(s + p)⊗t₁ᵤ pseudo-Jahn–Teller model with a state-dependent frequency and anharmonicity: bounds on ⟨N⟩

A level |s⟩ (σz = −1) and three degenerate levels |i⟩ (σz = +1) are mixed by three degenerate vibrations aᵢ. Their number of quanta, N = Σaᵢ†aᵢ, has no cut-off, and in units of one quantum
H = N + σz − 0.1σzN + 0.5N(N − 1) + 0.2Σᵢ(|s⟩⟨i| + |i⟩⟨s|)(aᵢ + aᵢ†).
Enclose ⟨N⟩ in the lowest of the states that H connects to |s⟩ with no quanta.

Bounds are rounded outwards (lower ones down, upper ones up), and pivots are rounded down. Widths come from the printed numbers.

Rotations and reflections leave one state for each N: (Σaᵢ†²)ʲ on the starting state for N = 2j, and Σaᵢ†|i⟩⟨s| on that for N = 2j+1. Raising an |s⟩ state gives Σaᵢaᵢ† = N + 3 as the squared norm, and lowering it gives N. In this chain d(n) = ⟨n|H|n⟩ and β(n) = ⟨n−1|H|n⟩², counting sites from 0.
d(2j) = 2j − 1 + 0.1(2j) + 0.5(2j)(2j−1) = 2j² + 1.2j − 1, β(2j) = 0.04(2j).
d(2j+1) = (2j+1) + 1 − 0.1(2j+1) + 0.5(2j+1)(2j) = 2j² + 2.8j + 1.9, β(2j+1) = 0.04(2j+3).
Thus d = −1, 1.9, 2.2, 6.7, 9.4, 15.5, 20.6, 28.3, … and β = 0, 0.12, 0.08, 0.2, 0.16, 0.28, 0.24, 0.36, ….

The lowest state is a trial state for H + εN, whose lowest level therefore obeys E(ε) ≤ E(0) + ε⟨N⟩. So E(0) is needed from above, and E(±ε) from below. The state ψ = (100, −12, 1) has Σψ² = 10145 and Σdψ² = −10000 + 273.6 + 2.2 = −9724.2, and the links subtract 2(1200√0.12 + 12√0.08) ≥ 838.1, so ⟨H⟩ ≤ (−9724.2 − 838.1)/10145 ≤ −1.0411. Its own value of N, (144 + 2)/10145 ≈ 0.0144, is no bound.

For ε = 0.05, d(2j) = 2j² + 1.3j − 1 and d(2j+1) = 2j² + 2.9j + 1.95. For any weight q > 0, a link can lower the energy by at most qψ(n)² + (β/q)ψ(n−1)², by a completed square. So H ≥ diag R, with R(n) = d(n) − q(n) − β(n+1)/q(n+1) and q(0) = 0. The weights q(2j) = 1.25(2j) and q(2j+1) = 1.25(2j+3) give
R(2j) = 2j² + 1.3j − 1 − 1.25(2j) − 0.032 = 2j² − 1.2j − 1.032,
R(2j+1) = 2j² + 2.9j + 1.95 − 1.25(2j+3) − 0.032 = 2j² + 0.4j − 1.832.
Beyond site 3, R(n) ≥ R(4) = 4.568 ≥ x = −1.0406, so there the pivots of H − x, eliminated inwards by p(n) = d(n) − x − β(n+1)/p(n+1), are at least q(n). From q(4) = 5, rounding down:
p(3): 7.8906 − 0.16/5 → 7.8586
p(2): 3.3406 − 0.2/7.8586 → 3.3151
p(1): 2.9906 − 0.08/3.3151 → 2.9664
p(0): 0.0406 − 0.12/2.9664 → 0.0001
All are positive, so E(0.05) ≥ −1.0406.

For ε = −0.05, d(2j) = 2j² + 1.1j − 1 and d(2j+1) = 2j² + 2.7j + 1.85. The same q gives R(2j) = 2j² − 1.4j − 1.032 and R(2j+1) = 2j² + 0.2j − 1.932. Beyond site 3, R(n) ≥ R(4) = 4.168 ≥ x = −1.042, and from q(4) = 5:
p(3): 7.592 − 0.16/5 → 7.56
p(2): 3.142 − 0.2/7.56 → 3.1155
p(1): 2.892 − 0.08/3.1155 → 2.8663
p(0): 0.042 − 0.12/2.8663 → 0.0001
So E(−0.05) ≥ −1.042.

Hence ⟨N⟩ ≥ (−1.0406 + 1.0411)/0.05 = 0.01 and ⟨N⟩ ≤ (−1.0411 + 1.042)/0.05 = 0.018. With more digits in the energies, and ⟨N⟩ ≈ 0.0141 as the scale:
last site kept | ε | lower | upper | width/⟨N⟩
1 | ±0.1 | 0.0091 | 0.0189 | 0.70
1 | ±0.01 | −0.031 | 0.059 | 6.4
1 | ±0.001 | −0.43 | 0.46 | 63
3 | ±0.1 | 0.01365 | 0.01464 | 0.070
3 | ±0.01 | 0.01407 | 0.01418 | 0.0078
3 | ±0.001 | 0.014112 | 0.014146 | 0.0024
5 | ±0.1 | 0.01365 | 0.01464 | 0.070
5 | ±0.01 | 0.014079 | 0.014178 | 0.0070
5 | ±0.001 | 0.014123 | 0.014134 | 7.8e-4

The curvature −E″(0) ≈ 0.0098 adds about 0.0098|ε| to the width at small ε, while errors in the energies are divided by |ε|. From the row with last site 5 and ε = ±0.001, 0.014123 ≤ ⟨N⟩ ≤ 0.014134.